A particle in a wavy disc with the harmonics 1, 5 and 6

A hard wall follows (ρ cos t, ρ sin t), with ρ = 1 + 0.15 cos t + 0.05 cos 5t + 0.02 cos 6t. Bound the lowest eigenvalue λ of the continuum −∇² inside.

Bounds, including those on the sums u and v, are rounded outwards (lower ones down, upper ones up). Percentages come from the printed bounds.

The area is 1.0127π, so Faber–Krahn gives λ ≥ 5.710. In polar coordinates, these two sums solve −∇²ψ = k²ψ exactly, for k = 2.38 and 2.44:

u = J₀(2.38r) + 0.36 J₁(2.38r) cos θ + 0.01 J₂(2.38r) cos 2θ + 0.04 J₃(2.38r) cos 3θ − 0.32 J₄(2.38r) cos 4θ + 3.9 J₅(2.38r) cos 5θ + 1.2 J₆(2.38r) cos 6θ
v = J₀(2.44r) + 0.35 J₁(2.44r) cos θ + 0.02 J₂(2.44r) cos 2θ − 0.3 J₄(2.44r) cos 4θ + 3.5 J₅(2.44r) cos 5θ + 0.54 J₆(2.44r) cos 6θ

Along the part of the wall that symmetry doesn't repeat, with each term rounded to four decimals and left out if that gives zero:

t | r | u on the wall | v on the wall
0° | 1.220 | −0.2257 + 0.1347 + 0.0048 + 0.0117 − 0.0382 + 0.1461 + 0.0115 = 0.0449 | −0.2521 + 0.1217 + 0.0097 − 0.0387 + 0.1458 + 0.0059 = −0.0077
15° | 1.158 | −0.1665 + 0.1475 + 0.0041 + 0.0075 − 0.0162 + 0.0302 = 0.0066 | −0.1952 + 0.1357 + 0.0083 − 0.0165 + 0.0302 = −0.0375
30° | 1.067 | −0.0673 + 0.1519 + 0.0023 + 0.0124 − 0.0705 − 0.0055 = 0.0233 | −0.0980 + 0.1425 + 0.0046 + 0.0126 − 0.0706 − 0.0028 = −0.0117
45° | 1.071 | −0.0721 + 0.1234 − 0.0064 + 0.0252 − 0.0586 = 0.0115 | −0.1027 + 0.1157 + 0.0256 − 0.0587 = −0.0201
60° | 1.120 | −0.1271 + 0.0814 − 0.0023 − 0.0099 + 0.0146 + 0.0505 + 0.0072 = 0.0144 | −0.1568 + 0.0755 − 0.0047 + 0.0148 + 0.0505 + 0.0037 = −0.0170
75° | 1.087 | −0.0908 + 0.0442 − 0.0040 − 0.0066 − 0.0132 + 0.0856 = 0.0152 | −0.1212 + 0.0413 − 0.0081 − 0.0135 + 0.0857 = −0.0158
90° | 0.980 | 0.0381 − 0.0042 − 0.0187 − 0.0034 = 0.0118 | 0.0071 − 0.0086 − 0.0191 − 0.0018 = −0.0224
105° | 0.913 | 0.1256 − 0.0522 − 0.0034 + 0.0045 − 0.0073 − 0.0389 = 0.0283 | 0.0952 − 0.0500 − 0.0069 − 0.0075 − 0.0391 = −0.0083
120° | 0.920 | 0.1162 − 0.1003 − 0.0020 + 0.0064 + 0.0075 − 0.0209 + 0.0024 = 0.0093 | 0.0856 − 0.0961 − 0.0040 + 0.0077 − 0.0210 + 0.0012 = −0.0266
135° | 0.929 | 0.1039 − 0.1411 + 0.0046 + 0.0155 + 0.0309 = 0.0138 | 0.0732 − 0.1350 + 0.0159 + 0.0311 = −0.0148
150° | 0.893 | 0.1517 − 0.1763 + 0.0019 + 0.0068 + 0.0316 − 0.0020 = 0.0137 | 0.1216 − 0.1694 + 0.0039 + 0.0069 + 0.0318 − 0.0011 = −0.0063
165° | 0.842 | 0.2214 − 0.2004 + 0.0031 − 0.0037 − 0.0055 − 0.0072 = 0.0077 | 0.1923 − 0.1936 + 0.0063 − 0.0056 − 0.0072 = −0.0078
180° | 0.820 | 0.2519 − 0.2086 + 0.0034 − 0.0049 − 0.0100 − 0.0245 + 0.0013 = 0.0086 | 0.2234 − 0.2018 + 0.0071 − 0.0102 − 0.0247 + 0.0007 = −0.0055

A fine grid with a bound on the second derivative proves u ≥ 0.0040 and v ≤ −0.0055 on the whole wall. As v(0) = 1, a nodal domain of v lies inside, so λ ≤ 2.44² = 5.9536. If u were negative somewhere inside, that nodal domain would have the level 2.38², and so by Faber–Krahn an area of at least 1.020π. The area 1.0127π is too small. So u is positive, and by Barta λ ≥ 2.38² = 5.6644, which falls short of the first bound. Linear programs for the coefficients, which must leave a margin for the gaps in the grid, give:

highest order | lower | upper | gap/upper | time
0 | 3.88 | 8.61 | 55% | 0.1 s
1 | 5.12 | 6.43 | 20% | 0.2 s
2 | 5.15 | 6.38 | 19% | 0.2 s
4 | 5.17 | 6.37 | 19% | 0.3 s
7 | 5.71 | 5.89 | 3.1% | 0.5 s
11 | 5.781 | 5.824 | 0.74% | 0.7 s
17 | 5.796 | 5.808 | 0.21% | 1.1 s

The best lower bound, 5.796, beats Faber–Krahn by 1.5%.